Ground-state bootstrap of a circuit of four Josephson junctions on three islands

Superconducting islands 1, 2 and 3 and the ground, 0, are joined by the junctions 1–3, 2–0, 2–3 (flux phase π) and 3–0 (area 0.5). A junction of the default area, 1, has capacitance C and Josephson energy 4, in units of e²/2C. A further capacitance C joins each of 1–2 and 2–3. H = 4nᵀc⁻¹n + V, where c is the capacitance matrix in units of C, nⱼ = −i ∂/∂φⱼ counts Cooper pairs, with no cut-off, and
  V = −4 cos φ₂ − 2 cos φ₃ − 4 cos(φ₁ − φ₃) + 4 cos(φ₂ − φ₃).
Bound the ground energy E₀ on both sides.

Bounds, including derived ones, are rounded outwards (lower ones down, upper ones up). Gaps and growth factors come from the printed numbers.

Here c = [2, −1, −1; −1, 4, −2; −1, −2, 3.5], so the charging energy is (80n₁² + 88n₁n₂ + 96n₁n₃ + 48n₂² + 80n₂n₃ + 56n₃²)/17. The ground state is invariant under (φ₁, φ₂, φ₃) → (−φ₁, −φ₂, −φ₃). For an angle θ, write i[H, θ] = 2κm with [θ, m] = i, and V′ = i[m, V]. The stationarity of m sin tθ is the recursion 2κt⟨m cos tθ m⟩ = ⟨V′ sin tθ⟩ − ½κt³⟨cos tθ⟩. For instance, at t = 1:
  θ = φ₁ − φ₃: κ = 40/17, m = 0.8n₁ + 0.1n₂ − 0.2n₃, V′ = 0.4 sin φ₂ − 0.4 sin φ₃ + 4 sin(φ₁ − φ₃) − 1.2 sin(φ₂ − φ₃)
    ⟨m cos θ m⟩ = (170 + 17⟨cos φ₁⟩ − 100⟨cos(φ₁ − φ₃)⟩ − 51⟨cos(φ₁ − φ₂)⟩ − 17⟨cos(φ₁ + φ₂ − φ₃)⟩ − 17⟨cos(φ₁ − 2φ₃)⟩ + 17⟨cos(φ₁ − φ₂ − φ₃)⟩ − 170⟨cos(2φ₁ − 2φ₃)⟩ + 51⟨cos(φ₁ + φ₂ − 2φ₃)⟩)/400
  θ = φ₂: κ = 48/17, m = (11n₁ + 12n₂ + 10n₃)/12, V′ = (12 sin φ₂ + 5 sin φ₃ + sin(φ₁ − φ₃) − 2 sin(φ₂ − φ₃))/3
    ⟨m cos θ m⟩ = (204 − 144⟨cos φ₂⟩ − 34⟨cos φ₃⟩ − 204⟨cos 2φ₂⟩ − 85⟨cos(φ₂ + φ₃)⟩ + 85⟨cos(φ₂ − φ₃)⟩ − 17⟨cos(φ₁ + φ₂ − φ₃)⟩ + 17⟨cos(φ₁ − φ₂ − φ₃)⟩ + 34⟨cos(2φ₂ − φ₃)⟩)/576

For a real periodic F, H is the local energy ε = (H exp F)/exp F plus a positive form in the operators ∂ⱼ − ∂ⱼF. Take
  F = 0.6 cos φ₂ + 0.2 cos φ₃ + 0.7 cos(φ₁ − φ₃) − 0.8 cos(φ₂ − φ₃)
  ∂₁F = −0.7 sin(φ₁ − φ₃)
  ∂₂F = −0.6 sin φ₂ + 0.8 sin(φ₂ − φ₃)
  ∂₃F = −0.2 sin φ₃ + 0.7 sin(φ₁ − φ₃) − 0.8 sin(φ₂ − φ₃)
  ε = (−681 − 28 cos φ₁ − 916 cos φ₂ − 474 cos φ₃ − 1000 cos(φ₁ − φ₃) + 168 cos(φ₁ − φ₂) + 216 cos 2φ₂ + 120 cos(φ₂ + φ₃) + 1100 cos(φ₂ − φ₃) + 28 cos 2φ₃ + 42 cos(φ₁ + φ₂ − φ₃) + 28 cos(φ₁ − 2φ₃) − 42 cos(φ₁ − φ₂ − φ₃) − 96 cos(2φ₂ − φ₃) − 64 cos(φ₂ − 2φ₃) + 245 cos(2φ₁ − 2φ₃) − 168 cos(φ₁ + φ₂ − 2φ₃) + 192 cos(2φ₂ − 2φ₃))/425
A sum of squares proves ε ≥ −6.4, so E₀ ≥ −6.4.

At level L, an operator O combines products of up to L of V's exponentials, and of up to L − 1 with one nⱼ. Every state has ⟨O†O⟩ ≥ 0, and the ground state is stationary and has ⟨O†[H, O]⟩ ≥ 0 too. The least and greatest ⟨H⟩ that they allow bound E₀, by exactly checked semidefinite duals. The gap is from the lower bound to the best trial energy, relative to the zero-point energy, E₀ − min V ≈ 4.62.

L | operators | lower, from ⟨O†O⟩ alone | lower | upper | gap | seconds
1 | 12 | −6.06 | −5.86 | none | 0.10 | 0.1
2 | 62 | −5.441 | −5.387 | −4.03 | 0.0026 | 6

Trial states give E₀ ≤ −2.22 (a product state) and E₀ ≤ −5.375 (all |nⱼ| ≤ 9). With constraints left out at level 2:

restriction | lower | distance from the best trial energy grows by
no exponential multiplies an nⱼ | −5.50 | ×10
only multiples of one term's angle | −5.392 | ×1.4
⟨O†[H, O]⟩ ≥ 0 only at level 1, stationarity kept | −5.437 | ×5.2
no new operator uses φ₂ | −5.445 | ×5.8
no new operator uses φ₃ | −5.396 | ×1.8

The constraints bound other means too. The last two columns are uncertified.

mean of | certified at level 2, with ⟨H⟩ ≤ the trial energy | an optimum of ⟨O†O⟩ ≥ 0 at level 1 | product state
cos(φ₁ − φ₃) | [0.714, 0.737] | 0.74 | 0.23
cos φ₂ | [0.531, 0.597] | 0.60 | 0.74
cos(φ₂ − φ₃) | [−0.746, −0.721] | −0.72 | −0.40
cos φ₃ | [−0.370, −0.314] | −0.29 | −0.47
n₁² | [0.379, 0.422] | 0.31 | 0.090
n₁n₂ | [−0.101, −0.077] | −0.071 | 0 within 10⁻⁴
n₃² | [0.661, 0.708] | 0.51 | 0.19

The mean of −2 cos φ₃ is provably positive, so that term is frustrated. O = −0.3 sin φ₂ + 0.2 sin φ₃ − 0.3 sin(φ₁ − φ₃) − sin(φ₂ − φ₃) has zero mean, ⟨O[H, O]⟩ ≤ 1.168 and ⟨O²⟩ ≥ 0.566, so E₁ − E₀ ≤ 2.064 (diagonalization gives 1.733). With a flux phase of 0 on junction 2–3 instead, level 2 and a trial state put E₀ in [−7.636, −7.622], lower by at least 2.23.